Bounds on ground-state correlations in the Hubbard model on the tetragonal lattice of chains at n = 5/6

Spin-½ electrons move on an infinite three-dimensional lattice. The bond vectors, in the lattice basis, are of two types:
  α (chains): (1,0,0), with t = 1
  β (between chains): (0,1,0), (0,0,1), with t = 0.3
Each site has six bonds.

  H = −Σ_bonds t T_ij + Σ_sites U d_i,

with T_ij = Σ_σ (c†_iσ c_jσ + h.c.), n_i = n_i↑ + n_i↓ and d_i = n_i↑ n_i↓. Here U = 4. There are n = 5/6 electrons per site, and e is the ground-state energy per site. What can be proved about ⟨d(000)⟩ and ⟨S(000)·S(001)⟩, with S_i the spin at i, and about other local means, in any ground state averaged over the translations and point symmetries of H? Sites are named by position, so 100 is the site at (1,0,0).

Bounds and proved ranges are rounded outwards (lower ends down, upper ends up). Percentages and ratios come from the printed numbers.

Averaging also over spin rotations changes none of the means bounded here. The state's expectation values (moments) have the given density, and obey four more kinds of constraint. Minimizing and maximizing a mean over all symmetric moments that do so is a semidefinite program, whose dual certifies the range.

Positivity: ⟨O†O⟩ ≥ 0 for every O on one bond, and for all linear combinations of the following. Operators are taken from windows: those of radius 0 and 1, counted in bonds, around the sites 000 001 100 101 200 201 300 301 hold 8 and 36 sites. The largest supplies c_i; b_i. That of radius 0 supplies S_i; {n_i, n_i²}; c_i c_i; c†_i c_j; c_i c_j; ñ_i c_j; S_i c_j; c†_i c_j c_j; S_i S_j. Here a pair i, j is a bond; ñ_i = n_i − 1; b_iσ = (2n_i,−σ − 1)c_iσ. Adjoints and all spin components are included. These involve 774 moments and give e ≥ −0.925.

Energy: a ground state lies below every trial state. Uncorrelated sites, filled at random so as to minimize just the on-site terms, have energy 0. A Hartree–Fock state in a doubled cell (local spins up to 0.25, hardly any net spin) gives e ≤ −0.639. Separate rods holding 2/3 of the bonds, in matrix-product states of bond dimension 120, give e ≤ −0.687. So the moments' energy is held below −0.687.

Stationarity: ⟨[H, O]⟩ = 0 for every number-conserving O. A search among O of low degree gave seven independent equations with no new moments, raising the bound to −0.923. Examples follow. We write P_ij = c†_i↑ c†_i↓ c_j↓ c_j↑ + h.c., X_ij = Σ_σ (c†_iσ c_jσ + h.c.) n_i,−σ, Y_ij = Σ_σ (c†_iσ c_jσ + h.c.)(n_i,−σ − n_j,−σ)², S_ij = ½ c†_i σ c_j + h.c. (σ being the Pauli matrices) and R_kij = c†_k↑ c†_k↓ (c_i↓ c_j↑ + c_j↓ c_i↑) + h.c.
O = Σ_σ n_i,−σ c†_iσ c_jσ − h.c., with i = 200, j = 100, gives after merging equivalent terms
  4⟨d(100)⟩ − ⟨n(100) n(200)⟩ + 4⟨S(100)·S(200)⟩ + 2⟨P(100,200)⟩ + 2⟨Y(100,200)⟩ + 1.2⟨X(100,201)⟩ + ⟨X(000,200)⟩ − 0.6⟨n(200) T(100,201)⟩ + 2.4⟨S(200)·S(100,201)⟩ + 1.2⟨R(200,100,201)⟩ − 0.5⟨n(200) T(100,300)⟩ + 2⟨S(200)·S(100,300)⟩ + ⟨R(200,100,300)⟩ = 0.
Without stationarity, the moments found at the lowest and highest ⟨d(000)⟩ make it −1.58 and 1.59.
O = Σ_σ n_i,−σ c†_iσ c_jσ − h.c., with i = 020, j = 010, gives after merging equivalent terms
  1.2⟨d(010)⟩ − 0.3⟨n(010) n(020)⟩ + 1.2⟨S(010)·S(020)⟩ + 0.6⟨P(010,020)⟩ + 2⟨Y(010,020)⟩ + 0.6⟨X(010,021)⟩ + 2⟨X(010,120)⟩ + 0.3⟨X(000,020)⟩ − 0.3⟨n(020) T(010,021)⟩ + 1.2⟨S(020)·S(010,021)⟩ + 0.6⟨R(020,010,021)⟩ − ⟨n(020) T(010,120)⟩ + 4⟨S(020)·S(010,120)⟩ + 2⟨R(020,010,120)⟩ − 0.15⟨n(020) T(010,030)⟩ + 0.6⟨S(020)·S(010,030)⟩ + 0.3⟨R(020,010,030)⟩ = 0.
Without stationarity, the moments found at the lowest and highest ⟨d(000)⟩ make it −0.50 and 0.21.

Stability: the state is a ground state of H − μN for some chemical potential μ, so ⟨O†[H − μN, O]⟩ ≥ 0. This is imposed for linear combinations of one-site operators from the window of radius 0. Since μ is unknown, they have to conserve N. For Hermitian O it is the sum rule ⟨[O, [H, O]]⟩ ≥ 0:
  O = d(000) gives 1.2⟨X(000,001)⟩ + 2⟨X(000,100)⟩ ≥ 0;
  O = n(000) gives 1.2⟨T(000,001)⟩ + 2⟨T(000,100)⟩ ≥ 0.

The table has the proved ranges as constraints are added, and then as some are weakened again.
constraints | ⟨d(000)⟩ | ⟨S(000)·S(001)⟩ | seconds
single bonds and energy | 0.000 to 0.342 | −0.622 to 0.205 | 0.1
positivity and energy | 0.004 to 0.169 | −0.472 to 0.177 | 8
+ stationarity | 0.018 to 0.147 | −0.460 to 0.171 | 7
+ stability | 0.018 to 0.147 | −0.460 to 0.171 | 7
all four, with the mean-field ceiling −0.639 | 0.013 to 0.156 | −0.485 to 0.176 | 8
no energy ceiling | 0.000 to 0.417 | −0.592 to 0.209 | 6
no energy ceiling and no stability | 0.000 to 0.417 | −0.592 to 0.209 | 6
For ⟨d(000)⟩, stationarity narrows the range by 22%. With no ceiling it is 3.2 times as wide. For ⟨S(000)·S(001)⟩, stationarity narrows the range by 2.8%. With no ceiling it is 1.3 times as wide.

With all constraints, the proved ranges are these, beside uncertified values.
mean | bonds apart | proved range | best trial state | mean field
⟨d(000)⟩ | 0 | 0.018 to 0.147 | 0.061 | 0.112
⟨T(000,001)⟩ | 1 | −0.183 to 0.711 | 0.126 | 0.231
⟨T(000,100)⟩ | 1 | 0.455 to 1.165 | 0.858 | 0.951
⟨T(000,101)⟩ | 2 | −0.246 to 0.316 | 0.029 | 0.053
⟨T(000,200)⟩ | 2 | −0.517 to 0.695 | 0.122 | 0.222
⟨S(000)·S(001)⟩ | 1 | −0.460 to 0.171 | −0.004 | −0.004
⟨S(000)·S(100)⟩ | 1 | −0.335 to 0.079 | −0.190 | −0.146
⟨S(000)·S(200)⟩ | 2 | −0.531 to 0.250 | 0.028 | 0.057
⟨S(000)·S(101)⟩ | 2 | −0.499 to 0.250 | 0.002 | −0.00002
⟨n(000) n(100)⟩ | 1 | 0.463 to 0.779 | 0.626 | 0.581
⟨n(000) n(001)⟩ | 1 | 0.473 to 0.899 | 0.688 | 0.685
⟨n(000) n(200)⟩ | 2 | 0.422 to 0.948 | 0.681 | 0.688
⟨n(000) n(101)⟩ | 2 | 0.462 to 0.927 | 0.691 | 0.694
⟨P(000,001)⟩ | 1 | −0.158 to 0.168 | 0.001 | 0.004
⟨P(000,100)⟩ | 1 | −0.049 to 0.175 | 0.050 | 0.113

The sign of the spin correlation is left open for ⟨S(000)·S(001)⟩, ⟨S(000)·S(100)⟩, ⟨S(000)·S(200)⟩ and ⟨S(000)·S(101)⟩. The ranges exclude none of the mean-field values. The energy itself is known to 34% of the 0.687 gained over the uncorrelated sites: −0.923 ≤ e ≤ −0.687.